Completing the square for H₇⁶⁺ as a centred square bipyramid

Nucleus 1 (charge 1) is at (0,0,0); nuclei 2–5 (charge 1) are at height z = 0, 1.2 from the z axis, at azimuths 0°, 90°, 180° and 270°; nucleus 6 (charge 1) is at (0,0,1.44); nucleus 7 (charge 1) is at (0,0,−1.44). They are held fixed. An electron in ℝ³, at distances r₁, …, r₇ from them, has H = −½Δ − 1/r₁ − … − 1/r₇ in atomic units. We bound its ground energy E from below by an inequality that holds point by point.

Bounds are rounded outwards (lower ones down, upper ones up). Gaps, and the percentages of them closed, come from the printed numbers.

For any real vector field F, ‖∇ψ + Fψ‖² ≥ 0 shows that E is at least the infimum of W = V + ½div F − ½|F|², V being H's potential. With unit vectors uᵢ pointing away from the nuclei, div uᵢ = 2/rᵢ. So F = u₁ + u₂ + u₃ + u₄ + u₅ + u₆ + u₇ cancels V exactly, but reaches |F| = 7 far away and proves only E ≥ −24.5.

The point group D₄h makes the sites within {2–5} and {6,7} equivalent. The distances are
site | to 1 | to 2 | to 3 | to 4 | to 5 | to 6 | to 7
1 | 0 | 1.2 | 1.2 | 1.2 | 1.2 | 1.44 | 1.44
2 | 1.2 | 0 | 1.70 | 2.4 | 1.70 | 1.87 | 1.87
6 | 1.44 | 1.87 | 1.87 | 1.87 | 1.87 | 0 | 2.88

Keep those cusps but let F = Σ fᵢuᵢ weaken with tᵢ = rᵢ/(rᵢ + 1.5). Then V + ½div F = Σ [(fᵢ − Zᵢ)/rᵢ + ½uᵢ·∇fᵢ], Zᵢ being the charges. Tuning the coefficients, and then searching among round ones nearby, gives
f₁ = 1 − t₁ − 0.5t₁² + 0.5t₁(t₂+t₃+t₄+t₅),
f₂ = 1 − 2.5t₂ − 1.5t₂² − 0.5t₂t₁ + 0.5t₂(t₃+t₅) + 2t₂t₄ + 0.5t₂(t₆+t₇),
f₆ = 1 − 0.5t₆ − 1.5t₆² − 0.5t₆t₁ + t₆t₇,
and the others by symmetry. Far away every t is 1, so Σ fᵢ = 1.5 + 4×0.5 + 2×(−0.5) = 2.5 and W = −3.125. At some nearer points, in floating point, with W from the two rounded columns before it:
point | all tᵢ | all fᵢ | V + ½div F | ½F² | W
midway 1–2 | 0.29 0.29 0.47 0.55 0.47 0.51 0.51 | 0.93 0.71 0.30 −0.04 0.30 0.54 0.54 | −4.447 | 0.368 | −4.815
midway 1–6 | 0.32 0.48 0.48 0.48 0.48 0.32 0.59 | 0.94 0.29 0.29 0.29 0.29 0.82 0.28 | −4.174 | 0.483 | −4.657
midway 2–3 | 0.36 0.36 0.36 0.56 0.56 0.53 0.53 | 0.91 0.60 0.60 −0.01 −0.01 0.50 0.50 | −4.083 | 0.977 | −5.060
midway 2–6 | 0.38 0.38 0.50 0.56 0.50 0.38 0.60 | 0.92 0.56 0.26 0.0003 0.26 0.74 0.28 | −3.880 | 1.060 | −4.940
1.5 beyond 2, seen from the centroid | 0.64 0.50 0.66 0.72 0.66 0.67 0.67 | 0.97 0.60 0.20 −0.13 0.20 0.22 0.22 | −1.745 | 2.415 | −4.160
At a nucleus W stays finite, but can depend on the direction of approach: −4.64 at 1, −4.64 ± 0.43 at 2 and −4.24 ± 0.66 at 6. The lowest value that a search finds is −5.107, at the distances 0.94, 0.95, 0.95, 1.9, 1.9, 2.1, 1.3 from the nuclei. Points prove nothing between them, so interval arithmetic covers space, up to symmetry, with about 20000 boxes, and proves W ≥ −5.11 in all of them and beyond. Hence E ≥ −5.11.

W is concave in the coefficients, so tuning them is a convex problem. The proved floors below come from unrounded coefficients, tuned with a penalty on their size and a margin far away to spare boxes; the last column is the optimum without those, on sample points and uncertified. If ten million boxes give no proof, the penalty is raised, and the table counts only the last try. Gaps are measured from the top of −4.91492 ≤ E ≤ −4.91395, which 19 Sturmian shells give in 2.4 s.
terms in fᵢ | coefficients | E ≥ | gap/(−E) | boxes | time | optimum
tᵢ | 3 | −6.51 | 32% | 2000 | 0.7 s | −6.48
up to tᵢ² | 6 | −5.6 | 14% | 700000 | 1.4 s | −5.56
up to tᵢ⁴ | 12 | −5.28 | 7.4% | 80000 | 0.5 s | −5.23
up to tᵢ², tᵢtⱼ | 15 | −5.04 | 2.6% | 200000 | 1.7 s | −4.96
up to tᵢ³, tᵢtⱼ | 18 | −4.988 | 1.5% | 2000000 | 13 s | −4.924
up to tᵢ⁴, tᵢtⱼ, tᵢ²tⱼ, tᵢtⱼ² | 39 | −4.952 | 0.77% | 2000000 | 14 s | −4.918

From the optimum −5.56, two more powers of tᵢ close 51% of the gap, and the products tᵢtⱼ instead close 93%. Leaving out one product and its symmetric partners lowers the optimum −4.96 to −4.99 for t₁t₂ (1.2 apart) and −4.99 for t₁t₆ (1.44 apart), but widens the fourth row's optimal gap by under a fifth for t₂t₃ (1.70 apart), t₂t₄ (2.4 apart), t₂t₆ (1.87 apart) or t₆t₇ (2.88 apart).